A one-dimensional complex A₂B₂C with contact forces

The real line holds two bosons A of mass 1 and charge −1, two bosons B of mass 1 and charge 1 and one particle C of mass 9 and charge 4. H = Σpᵢ²/2mᵢ + Σgᵢⱼδ(xᵢ − xⱼ) over ten pairs (ħ = 1), with the charges' products g(AA) = 1, g(AB) = −1, g(AC) = −4, g(BB) = 1 and g(BC) = 4. Is A₂B₂C stable, and where is the bottom E of its spectrum?

Decimal bounds are rounded outwards (lower ones down, upper ones up). Percentages come from the printed bounds.

A pair of reduced mass μ has the cusp exp(−κ|x|), with κ = −μg: κ(AA) = −1 × 1/2 = −1/2, κ(AB) = 1 × 1/2 = 1/2, κ(AC) = 4 × 9/10 = 18/5, κ(BB) = −1 × 1/2 = −1/2 and κ(BC) = −4 × 9/10 = −18/5. So AB is bound at −½ × 1/2 × 1 = −1/4 and AC is bound at −½ × 18/5 × 4 = −36/5.

Hall–Post: the internal kinetic energy is the sum of the pairs' relative ones with weights (mᵢ + mⱼ)/13, and each weight divides that pair's energy. Dropping the AA, BB and BC repulsion leaves E ≥ −4 × (1/4)/(2/13) − 2 × (36/5)/(10/13) = −1261/50 = −25.2200.

Barta: E is at least the least Hψ/ψ of any positive ψ. The product ψ of the ten cusps cancels every δ, and decays in each gap at the rate a = Σκ of the pairs spanning it. With vᵢ = −∂ᵢ ln ψ/mᵢ, the 16 orderings up to reflection have
ordering | a | v | Hψ/ψ = −Σ½mv²
AABBC | 41/10, 46/5, 41/10, 0 | −41/10, −51/10, 51/10, 41/10, 0 | −2141/50
AABCB | 41/10, 46/5, 41/10, −31/10 | −41/10, −51/10, 51/10, 4/5, −31/10 | −421/10
AACBB | 41/10, 46/5, −26/5, −31/10 | −41/10, −51/10, 8/5, −21/10, −31/10 | −1997/50
ABABC | 41/10, 0, 41/10, 0 | −41/10, 41/10, −41/10, 41/10, 0 | −1681/50
ABACB | 41/10, 0, 41/10, −31/10 | −41/10, 41/10, −41/10, 4/5, −31/10 | −329/10
ABBAC | 41/10, 0, −31/10, 0 | −41/10, 41/10, 31/10, −31/10, 0 | −1321/50
ABBCA | 41/10, 0, −31/10, 41/10 | −41/10, 41/10, 31/10, −4/5, 41/10 | −329/10
ABCAB | 41/10, 0, 0, −31/10 | −41/10, 41/10, 0, 31/10, −31/10 | −1321/50
ABCBA | 41/10, 0, 0, 41/10 | −41/10, 41/10, 0, −41/10, 41/10 | −1681/50
ACABB | 41/10, −31/10, −26/5, −31/10 | −41/10, 4/5, 21/10, −21/10, −31/10 | −41/2
ACBAB | 41/10, −31/10, 0, −31/10 | −41/10, 4/5, −31/10, 31/10, −31/10 | −257/10
BAABC | −31/10, 0, 41/10, 0 | 31/10, −31/10, −41/10, 41/10, 0 | −1321/50
BAACB | −31/10, 0, 41/10, −31/10 | 31/10, −31/10, −41/10, 4/5, −31/10 | −257/10
BABAC | −31/10, 0, −31/10, 0 | 31/10, −31/10, 31/10, −31/10, 0 | −961/50
BACAB | −31/10, 0, 0, −31/10 | 31/10, −31/10, 0, 31/10, −31/10 | −961/50
BBAAC | −31/10, −26/5, −31/10, 0 | 31/10, 21/10, −21/10, −31/10, 0 | −701/50
The least value, in AABBC, proves E ≥ −2141/50 = −42.8200. The rate between B₂ and A₂C is −26/5, so ψ is not normalizable and is no trial state.

The v need not be a gradient. Squaring ∂ᵢ + mᵢvᵢ proves E ≥ −max Σ½mv² whenever the separation speeds of two neighbours, before and after their exchange, add up to at least −2g: −2 for AA, 2 for AB, 8 for AC, −2 for BB and −8 for BC. The optimum rounds to this, with v reversed and negated in mirror images.
ordering | v | Σ½mv²
AABBC | −2.1, −2.44, 2.45, 2.12, 0 | 10.43025
AABCB | −1.56, −2.56, 4.13, 0, 0 | 13.02205
AACBB | −2.74, −3.73, 0.72, −0.01, 0.01 | 13.04315
ABABC | −2.49, 0.65, −1.89, 3.7, 0.01 | 11.9428
ABACB | −2.94, 1.09, −3.6, 0.61, 0 | 13.0703
ABBAC | −3.22, 1.01, 0.17, −3.24, 0.58 | 12.4713
ABBCA | −2.44, 1.53, 0.82, −0.42, 3.83 | 12.6117
ABCAB | −2.56, 2.55, −0.41, 3.38, 0.27 | 13.03315
ABCBA | −2.56, 2.55, 0, −2.55, 2.56 | 13.0561
ACABB | −3.66, −0.05, 3.51, 0.56, 0.02 | 13.0261
ACBAB | −3.47, 0.38, −2.69, 2.27, 0.42 | 12.95295
BAABC | −0.53, −1.4, −2.33, 4.24, 0 | 12.8237
BAACB | −0.62, −2.65, −3.65, 0.77, 0 | 13.03275
BABAC | −0.71, −2.82, 1.05, −3.49, 0.67 | 12.8896
BACAB | −0.47, −3.58, 0, 3.58, 0.47 | 13.0373
BBAAC | −0.01, −0.78, −2.62, −3.61, 0.78 | 12.9903
In BAACB, for instance, BA has −2.03 + 4.03 = 2 with ABACB, AA has 2 × (−1) = −2, AC has 4.42 + 3.58 = 8 with BACAB and CB has −0.77 − 4.24 = −5.01 with BAABC. Hence E ≥ −13.0703.

For an upper bound, let the rate in a gap depend freely on the two groups that it separates: a = 3.3 for A–AB₂C, 0.01 for B–A₂BC, 6.9 for C–A₂B₂, 7 for A₂–B₂C, 3.3 for AB–ABC, 3.3 for AC–AB₂, 0.01 for B₂–A₂C and 6.9 for BC–A₂B.
ordering | probability, rounded to sum to 1 | v | Σ½mv² | contacts Σga
AABBC | under 0.0001 | −3.3, −3.7, 0.1, 0, 23/30 | 14.94 | 3.3 − 7 + 6.9 + 27.6 = 30.8
AABCB | 0.0002 | −3.3, −3.7, 0.1, 689/900, 0.01 | 14.93 | 3.3 − 7 + 27.6 + 0.04 = 23.94
AACBB | 0.1605 | −3.3, −3.7, 233/300, 0, 0.01 | 15.00 | 3.3 − 28 + 0.04 + 0.01 = −24.65
ABABC | under 0.0001 | −3.3, 0, −3.6, 0, 23/30 | 14.57 | −3.3 − 3.3 − 6.9 + 27.6 = 14.1
ABACB | 0.0005 | −3.3, 0, −3.6, 689/900, 0.01 | 14.56 | −3.3 − 3.3 − 27.6 + 0.04 = −34.16
ABBAC | under 0.0001 | −3.3, 0, 0, −3.6, 23/30 | 14.57 | −3.3 + 3.3 − 3.3 − 27.6 = −30.9
ABBCA | under 0.0001 | −3.3, 0, 0, 0, 3.3 | 10.89 | −3.3 + 3.3 + 13.2 − 13.2 = 0
ABCAB | 0.0010 | −3.3, 0, 0, 3.29, 0.01 | 10.86 | −3.3 + 13.2 − 13.2 − 0.01 = −3.31
ABCBA | under 0.0001 | −3.3, 0, 0, 0, 3.3 | 10.89 | −3.3 + 13.2 + 13.2 − 3.3 = 19.8
ACABB | 0.3403 | −3.3, 0, 3.29, 0, 0.01 | 10.86 | −13.2 − 13.2 − 0.01 + 0.01 = −26.4
ACBAB | 0.0010 | −3.3, 0, 0, 3.29, 0.01 | 10.86 | −13.2 + 13.2 − 3.3 − 0.01 = −3.31
BAABC | 0.0002 | −0.01, −3.29, −3.6, 0, 23/30 | 14.54 | −0.01 + 3.3 − 6.9 + 27.6 = 23.99
BAACB | 0.1628 | −0.01, −3.29, −3.6, 689/900, 0.01 | 14.53 | −0.01 + 3.3 − 27.6 + 0.04 = −24.27
BABAC | 0.0005 | −0.01, −3.29, 0, −3.6, 23/30 | 14.54 | −0.01 − 3.3 − 3.3 − 27.6 = −34.21
BACAB | 0.1702 | −0.01, −3.29, 0, 3.29, 0.01 | 10.82 | −0.01 − 13.2 − 13.2 − 0.01 = −26.42
BBAAC | 0.1628 | −0.01, 0, −3.29, −3.6, 23/30 | 14.54 | 0.01 − 0.01 + 3.3 − 27.6 = −24.3
The unrounded entries give E ≤ −12.6512, and sums of 3, 8 and 24 such functions, with identical particles told apart and then symmetrized, give −12.6798, −12.7075 and −12.7175 (3.5 s).

Against E ≤ −12.7175, relative gaps are 98% for Hall–Post, 237% for Barta and 2.5% for the unrounded v, whose bound is −13.0373 (50 ms). Dropping the AA repulsion lowers that to −14.595. Dropping the BB repulsion costs less than 0.002. Dropping the BC repulsion lowers that to −14.855.

The same bound on the fragments gives thresholds of at least −12.9325 for B + A₂BC, at least −12.8197 for B₂ + A₂C, at least −7.6445 for AC + AB₂, at least −7.4617 for AB + ABC, at least −7.2230 for A + AB₂C, at least −0.7871 for C + A₂B₂, at least −0.4445 for BC + A₂B and 0 for A₂ + B₂C. The upper bound is not below the value for B + A₂BC, so stability is left open.